Stability against breakup of charges (+2, +1, −1, −1, −1) of masses (1.5, 1, 1, 1, 1) in a plane

Five point charges move in a continuous plane, with H = Σ pᵢ²/2mᵢ + Σᵢ<ⱼ qᵢqⱼ/rᵢⱼ and ħ = 1. Particles 1 to 5 have charges +2, +1, −1, −1, −1 and masses 1.5, 1, 1, 1, 1. E is the bottom of the spectrum, at zero total momentum. No exclusion principle is imposed, as if identical particles were bosons or all had different internal states. Labels such as 13 name groups of particles. Is there a bound state, and by how much?

All bounds are rounded outwards (lower ones down, upper ones up), with T and the required −V rounded up. Percentages come from the printed numbers and, except the first trial function's, are rounded down.

By the HVZ theorem the continuum starts at the lowest breakup into two fragments. A trial energy proves binding only against lower bounds on those. A fragment with no attraction counts as 0, and a pair with attraction −g/r and ν = 1/mᵢ + 1/mⱼ has −2g²/ν. Triples are bounded below by a verified local energy (Barta) or by their pairs, and quadruples by a splitting into triples. Upper bounds come from Gaussians or from their own breakups. Rounded outwards:
13, 14, 15: g = 2, ν = 5/3, energy −4.8
23, 24, 25: g = 1, ν = 2, energy −1
123, 124, 125: [−4.8073, −4.8000], not shown to be below its pair 13
134, 135, 145: [−7.1999, −7.1738], at least 49% below its pair 13
234, 235, 245: [−1.1297, −1.1215], at least 12% below its pair 23
1234, 1235, 1245: [−7.5602, −7.1945]
1345: [−8.2505, −7.7687]
2345: [−1.5034, −1.1215]

The breakups, up to symmetry, are:
fragments | their charges | energy
134 + 25 | 0, 0 | [−8.1999, −8.1738]
1345 + 2 | −1, +1 | [−8.2505, −7.7687]
1234 + 5 | +1, −1 | [−7.5602, −7.1945]
234 + 15 | −1, +1 | [−5.9297, −5.9215]
123 + 45 | +2, −2 | [−4.8073, −4.8000]
2345 + 1 | −2, +2 | [−1.5034, −1.1215]
345 + 12 | −3, +3 | 0
The threshold is in [−8.2505, −8.1738]. If the lowest breakup has oppositely charged fragments, their 1/r tail binds them. So it's enough to get below the breakups whose fragments aren't oppositely charged, which lie at or above −8.1999 (134 + 25).

A first trial function is exp(−Σ aᵢⱼrᵢⱼ²), with a₁₃ = a₁₄ = a₁₅ = 0.97, a₂₃ = a₂₄ = a₂₅ = 0.11 and the rest zero. Its kinetic energy is Σaν ≈ (3 × 0.97 × 5/3 + 3 × 0.11 × 2) ≈ 5.51. Each ⟨1/r⟩ is √(2π/Ω), where Ω is the pair's resistance in a network of conductances aᵢⱼ: Ω₁₂ = 3.374, Ω₁₃ = Ω₁₄ = Ω₁₅ = 0.9609, Ω₂₃ = Ω₂₄ = Ω₂₅ = 3.648, Ω₃₄ = Ω₃₅ = Ω₄₅ = 1.852. The potential energy is 2 × 1.365 − 6 × 2.557 − 3 × 1.312 + 3 × 1.842 ≈ −11.02. The total, about −5.51, is 33% short of −8.2505.

Sums of such Gaussians, symmetrized and with every aᵢⱼ locally optimized as a random search adds terms, under a growing cap on their widths, give in ball arithmetic the upper bounds U. Margins are relative, and rounded down.
Gaussians | U | margin below −8.2505 | below −8.1738 (no proof) | seconds
1 | −7.19 | −12.9% | −12.1% | 0.02
4 | −8.50 | 3.02% | 3.99% | 0.1
12 | −8.86 | 7.38% | 8.39% | 0.8
35 | −8.9497 | 8.47% | 9.49% | 2.6
100 | −8.9642 | 8.65% | 9.66% | 9.2
300 | −8.9660 | 8.67% | 9.69% | 51

U first passes −8.2505 with four Gaussians. The system is bound, by at least 0.715. A separate splitting of H into triples gives E ≥ −10.994, so the binding energy is at most 2.83.

In the last trial state (⟨1/r⟩ is rounded so as to raise the energy, and ⟨r⟩ is uncertified):
pairs | qᵢqⱼ | ⟨1/r⟩ | ⟨r⟩ | ⟨r⟩ of the pair alone
12 | +2 | 1.3310 | 1.12 | –
13, 14, 15 | −2 | 3.4966 | 0.640 | 0.417
23, 24, 25 | −1 | 1.6773 | 1.08 | 1.00
34, 35, 45 | +1 | 1.8061 | 0.923 | –
Its potential energy is thus V ≤ −17.931, and its kinetic energy is found to be T ≤ 4.4392/m₁ + 0.65577/m₂ + 1.7837/m₃ + 1.7837/m₄ + 1.7837/m₅. For other masses the same state, best dilated, gives E ≤ −V²/(4T). That proves binding if it's below each breakup whose fragments don't have opposite charges, since a 1/r tail binds any that do. For a fragment of three or more, lighter particles keep the lower bound, and ones f times as heavy at worst multiply it by f. For example:
change | T | E ≤ | those breakups ≥ | verdict
m₁ × 0.8 | 9.7063 | −8.281 | −8.200 (134 + 25) | bound
m₁ × 1.25 | 8.3745 | −9.598 | −10.000 (134 + 25) | undecided
m₂ × 0.8 | 9.1303 | −8.803 | −8.089 (134 + 25) | bound
m₂ × 1.25 | 8.8352 | −9.097 | −8.312 (134 + 25) | bound
m₃ × 0.8 | 9.4123 | −8.539 | −8.200 (134 + 25) | bound
m₃ × 1.25 | 8.6096 | −9.336 | −10.000 (134 + 25) | undecided
m₃, m₄ and m₅ × 0.8 | 10.305 | −7.800 | −8.089 (134 + 25) | undecided
m₃, m₄ and m₅ × 1.25 | 7.8962 | −10.179 | −10.111 (134 + 25) | bound
At the original masses it's enough that −V ≥ 17.203 > √(4 × 8.9664 × 8.2505). The repulsions add up to at most 8.081 and can only raise thresholds, so they could all be 9.0% stronger.